A band-filling lower bound for the Kondo lattice model on the square lattice at n = 3/4

Spin-½ electrons move on an infinite two-dimensional lattice. Each site i also has a localized spin ½, labelled i′. The bond vectors, in the lattice basis, are (1,0), (0,1). Each site has four bonds.

  H = −Σ_bonds t T_ij + Σ_sites J_K S_i·S_i′,

with T_ij = Σ_σ (c†_iσ c_jσ + h.c.), n_i = n_i↑ + n_i↓ and S_i the spin at i. Here t = 1 and J_K = 3. There are n = 3/4 electrons per site, and e is the ground-state energy per site. How well does Pauli's principle for composite fermions bound e?

Bounds are rounded outwards (lower ones down, upper ones up). Gaps and percentages come from the printed numbers.

All sites are equivalent, so a ground state averaged over lattice symmetries and spin rotations has ⟨n_iσ⟩ = 3/8. Let F_i = (S_i′·σ)c_i, with σ the Pauli matrices, and y = S_i·S_i′. Summed over spin, c†F = 2y and F†F = (3/4)n_i − 2y. The mean anticommutators are 1 for c and 3/4 − 2⟨y⟩ for F, with no cross term, and ⟨y⟩ ≥ −9/16 makes the latter at most 15/8. For any μ and λ, H − (μ − 3λ/4)N is a quadratic form in (c, F), and each level ε of the hopping matrix gives it the block [[ε − μ, 0.75 + λ/2], [0.75 + λ/2, λ]]. Since 0 ≤ A†A ≤ {A, A†} for any sum A of these operators, the matching block of occupations lies between 0 and diag(1, 15/8). Its least energy f is the sum of the negative eigenvalues of that diagonal matrix times the form's block. They solve E² − τE + D = 0, with τ the product's trace and D its determinant. With both spins,
  e ≥ 0.75μ − 0.5625λ + 2 avg f(ε),
where avg is the mean over the levels.

The band is ε = −2 cos k₁ − 2 cos k₂. Let w sum the products of t over the walks of j steps from the origin to each site. By j:
    1: 1 on (−1,0), (0,−1), (0,1), (1,0). Σw² = 4.
    2: 4 on (0,0); 2 on (−1,−1), (−1,1), (1,−1), (1,1); 1 on (−2,0), (0,−2), (0,2), (2,0). Σw² = 36.
    3: 9 on (−1,0), (0,−1), (0,1), (1,0); 3 on (−2,−1), (−2,1), (−1,−2), (−1,2), (1,−2), (1,2), (2,−1), (2,1); 1 on (−3,0), (0,−3), (0,3), (3,0). Σw² = 400.
    4: 36 on (0,0); 24 on 4 sites; 16 on 4 sites; 6 on 4 sites; 4 on 8 sites; 1 on 4 sites. Σw² = 4900.
    5: 100 on 4 sites; 50 on 8 sites; 25 on 4 sites; 10 on 8 sites; 5 on 8 sites; 1 on 4 sites. Σw² = 63504.
    6: 400 on (0,0); 300 on 4 sites; 225 on 4 sites; 120 on 4 sites; 90 on 8 sites; 36 on 4 sites; 20 on 4 sites; 15 on 8 sites; 6 on 8 sites; 1 on 4 sites. Σw² = 853776.
The moment M_j = avg ε^j is (−1)^j w at the start, and M_2j = Σw². So M_2 = 4, M_4 = 36, M_6 = 400 and M_8 = 4900, and odd ones vanish.

A site's |t| add up to 4, so x = ε/4 lies in [−1, 1], and any polynomial p(x) ≤ f there gives a bound. It suffices that p ≤ 0, p ≤ τ and p² − τp + D ≥ 0, which exact root isolation confirms. The mean of x^j is M_j/4^j, shown rounded where it is long.
  μ = −1.2, λ = 0.3: τ = ε + 1.7625, D = 0.5625ε − 0.84375, p = −1.457x² + 1.526x − 0.4, and −171/160 + 2(−0.4 − 1.457 × 0.25) gives e ≥ −2.5973.
  μ = −1.3, λ = 0.3: τ = ε + 1.8625, D = 0.5625ε − 0.7875, p = 0.393x⁴ + 0.145x³ − 1.594x² + 1.412x − 0.357, and −183/160 + 2(−0.357 − 1.594 × 0.25 + 0.393 × 0.14063) gives e ≥ −2.5443.
For the last, with each entry rounded from its exact value:
ε | τ | D | roots | f | p
−4 | −2.138 | −3.038 | −3.113, 0.976 | −3.113 | −3.115
−3 | −1.138 | −2.475 | −2.242, 1.104 | −2.242 | −2.249
−2 | −0.138 | −1.913 | −1.453, 1.316 | −1.453 | −1.455
−1 | 0.863 | −1.350 | −0.808, 1.671 | −0.808 | −0.810
0 | 1.863 | −0.788 | −0.355, 2.218 | −0.355 | −0.357
1 | 2.863 | −0.225 | −0.077, 2.939 | −0.077 | −0.100
2 | 3.863 | 0.338 | 0.089, 3.773 | 0 | −0.007
3 | 4.863 | 0.900 | 0.193, 4.670 | 0 | −0.009
4 | 5.863 | 1.463 | 0.261, 5.601 | 0 | −0.001

Upper bounds come from trial states. Uncorrelated sites, filled at random so as to minimize just the on-site terms, have energy −1.6875. A Fermi sea among frozen local spins (hardly any net spin) gives e ≤ −1.6930. Separate strips holding 3/4 of the bonds, in matrix-product states of bond dimension 120, give e ≤ −2.2339. A gap is the distance from a lower bound to −2.2339, relative to the energy −1.6875 + 2.2339 = 0.5464 gained over the uncorrelated sites.

Higher degrees use longer walks:
highest degree allowed | μ | λ | lower bound | gap | seconds
2 | −1.2 | 0.3 | −2.5973 | 67% | 0.1
4 | −1.3 | 0.3 | −2.5443 | 57% | 0.1
6 | −1.3 | 0.3 | −2.5434 | 57% | 0.1
8 | −1.33 | 0.26 | −2.5336 | 55% | 0.1
12 | −1.31 | 0.25 | −2.5295 | 54% | 0.2
16 | −1.32 | 0.25 | −2.5286 | 54% | 0.3
24 | −1.32 | 0.26 | −2.5274 | 54% | 0.6

Bounding the two parts of H separately gives −1.5699 for the free band (at degree 24) and −1.6875 for the on-site term, or −3.2574 together, a gap of 187%. The table's last row closes 71% of that. With λ = 0, which leaves out the identity for F†F, degree 24 gives −2.6577 in place of −2.5274.

Anderson's bound instead spreads one cell of H − μN over equivalent terms of an operator h on the sites 00 01 02 11, numbered from 1, and takes its lowest level over all particle numbers. Sites are named by position, so 10 is the site at (1,0). The best weights, at μ = −1.34, round to
  h = −2(T_12 + T_23 + T_24)/3 + 0.39(S_1·S_1′ + S_3·S_3′ + S_4·S_4′)/3 + 2.61 S_2·S_2′ + 0.24(n_1 + n_3 + n_4)/3 + 1.1 n_2.
With 0, 1, 2, … electrons the lowest levels are about 0.00, −1.64, −1.759, −1.763, −1.762, −1.59, −1.43, −0.77, 2.68. The proved minimum gives e ≥ −1.7628 − 1.34 × 0.75 = −2.7678.
Below, J_K varies, and new upper bounds are from mean-field states or uncorrelated sites.
J_K | separate parts | degree 24 | cluster | upper bound
0.75 | −1.9918 | −1.6710 | −2.2605 | −1.5664
1.5 | −2.4136 | −1.9010 | −2.3504 | −1.5908
3 | −3.2574 | −2.5274 | −2.7678 | −2.2339
6 | −4.9449 | −4.0412 | −4.2338 | −3.3750
12 | −8.3199 | −7.3189 | −7.4651 | −6.7500
The cluster never beats the degree-24 bound here.

Result: −2.5274 ≤ e ≤ −2.2339, a gap of 54%. The lower bound comes from band filling at degree 24, by a separate certificate that is not shown. The best mean-field energy found, −1.6930, is too high by 0.5409 to 0.8344.